¹⁸F in the p1/2–s1/2–d5/2 shell model with pairing and quadrupole forces

¹⁸F is modelled as three protons and three neutrons outside an inert ¹²C core, in the finite basis of the orbits 0p1/2, 1s1/2 and 0d5/2 at ε = 0, 3.1 and 3.9 MeV. They interact only through isovector pairing of time-reversed states, with G = 0.6 MeV (so that a J = 0 pair in one orbit gains (j + ½)G), and the force −0.4 MeV·(r₁r₂/b²)² P₂(cos θ₁₂) between distinct nucleons, for oscillator orbitals of length b. Bound the ground-state energy E, the lowest of 1,888 levels.

After allowing for any numerical error, bounds are rounded outwards (lower ones down, upper ones up). Gaps come from the printed numbers.

Diagonal elements of the interaction V, in MeV:
p1/2–p1/2, J = 0, 1: −0.60, 0
p1/2–s1/2, J = 0, 1: 0, 0 (T = 0) and 0, 0 (T = 1)
p1/2–d5/2, J = 2, 3: 0, 0 (T = 0) and 0, 0 (T = 1)
s1/2–s1/2, J = 0, 1: −0.60, 0
s1/2–d5/2, J = 2, 3: 0.16, −0.80 (T = 0) and −0.16, 0.80 (T = 1)
d5/2–d5/2, J = 0…5: −2.92, −0.74, −0.11, 0.46, 0.56, −0.40
Between J = 0 pairs in p1/2, s1/2, d5/2, V ≈ [−0.60, −0.60, −1.04; −0.60, −0.60, −2.42; −1.04, −2.42, −2.92].

Average over all determinants of protons (p1/2)² (s1/2)¹, neutrons (p1/2)² (s1/2)¹. Pair counts times means of the unrounded V, isospin 0 then 1, are 3·0 + 3·(−0.600) for p1/2–p1/2 and 0.75·0 + 0.25·(−0.600) for s1/2–s1/2, with a mean of 0 for the other 8 pairs. With Σε = 6.2, this centroid, which E can't exceed, is about 4.25.

H is the sum over 15 pairs of V + (ε₁ + ε₂)/5, whose lowest eigenvalues, with their (J, T), are at least −3.481 (0⁺, 1), −0.105 (0⁺, 1), −0.063 (3⁺, 0) and −0.001 (1⁺, 0). So E ≥ 15·(−3.481) ≥ −52.22. By Yang's bound one pair state holds at most 6·16/(2·20) = 12/5 pairs, so filling the multiplets gives E ≥ (36/5)·(−3.481) + (36/5)·(−0.105) + (3/5)·(−0.063) ≥ −25.86.

Minimizing ⟨H⟩ over two-body density matrices that obey necessary conditions gives a lower bound. Coupled to good angular momentum, the matrix has 30 entries. D, Q and G require ⟨O†O⟩ ≥ 0 for O = aa, a†a† and a†a, and T1 and T2 require ⟨O†O + OO†⟩ ≥ 0 for a†a†a† and a†a†a, in blocks labelled by the rank, parity and isospin of O. Where a row's optimum clearly violates a block not yet imposed, one is named.
conditions | blocks, largest size | E ≥ | gap | violated eigenvalue | time
D | 16, 3 | −52.22 | 1232% | G(1⁺, 0): −1.6 | 10 ms
DQ | 32, 3 | −52.22 | 1232% | G(1⁺, 0): −1.6 | 30 ms
DG | 36, 3 | −3.04 | 72% | T2(1/2⁺, 1/2): −0.14 | 30 ms
DQG | 52, 3 | −3.04 | 72% | T2(1/2⁺, 1/2): −0.14 | 40 ms
+T1 | 75, 8 | −3.04 | 72% | T2(1/2⁺, 1/2): −0.14 | 70 ms
+T2 | 102, 24 | −1.84 | 44% | – | 0.2 s
From above, Hartree–Fock (80 ms) gives 3.96 and diagonalization in the better parity sector (948 states, 40 ms) gives 0.01. So −1.84 ≤ E ≤ 0.01 MeV, with the lower bound from the +T2 row, whose own certificate isn't printed. Gaps to that upper bound are shares of 4.24 MeV, the trial state's gain below the centroid.

In the trial state, the DQG certificate's squares make up its gap of 3.05 MeV (G 89%, D 11%). Of its 20 G blocks, these matter most. Listed, from unrounded values, are the lowest eigenvalue at the DQ optimum, the MeV lost if the block is dropped, its squares' value in the trial state, and the main transitions in its leading square.
block | eigenvalue | loss | value | transitions
(1⁺, 0) | −1.56 | 4.5 | 0.03 | 94% d5/2→d5/2, 6% s1/2→s1/2
(0⁺, 1) | 0.59 | 3.6 | 2.17 | 76% d5/2→d5/2, 20% s1/2→s1/2
(3⁻, 0) | −1.02 | 0.95 | 0.15 | 88% d5/2→p1/2, 12% p1/2→d5/2
(3⁺, 0) | −1.36 | 0.88 | 0.09 | 54% d5/2→s1/2, 31% s1/2→d5/2, 15% d5/2→d5/2
(2⁻, 0) | −1.02 | 0.66 | 0.11 | 88% d5/2→p1/2, 12% p1/2→d5/2
(1⁻, 0) | −1.16 | 0.52 | 0.07 | 80% s1/2→p1/2, 20% p1/2→s1/2
(0⁻, 0) | −1.16 | 0.25 | 0.02 | 80% s1/2→p1/2, 20% p1/2→s1/2
(2⁺, 0) | −1.36 | 0.20 | 0.02 | 59% d5/2→s1/2, 41% s1/2→d5/2

The orbits' occupations (uncertified), and the number of pairs in the fullest J = 0 isotriplet, with I the total spin:
optimum | p1/2 | s1/2 | d5/2 | pairs | ⟨I²⟩
DQ | 0.88 | 1.56 | 3.56 | 15.00 | −131.9
DQG | 2.90 | 1.09 | 2.01 | 3.00 | 0.0
+T1 | 2.90 | 1.09 | 2.01 | 3.00 | 0.0
+T2 | 3.07 | 1.05 | 1.88 | 2.92 | 0.04
Hartree–Fock | 4.00 | 1.31 | 0.69 | 3.00 | 6.5
diagonalization | 3.41 | 1.04 | 1.54 | 2.72 | 0

With ⟨H⟩ ≤ 0.01 added, the last rung proves that the lowest state has, on average, 2.09 to 3.91 nucleons in p1/2, 0.18 to 2.25 in s1/2 and 0.67 to 3.02 in d5/2. So p1/2 holds at least 0.09 fewer than the 4 of simple filling.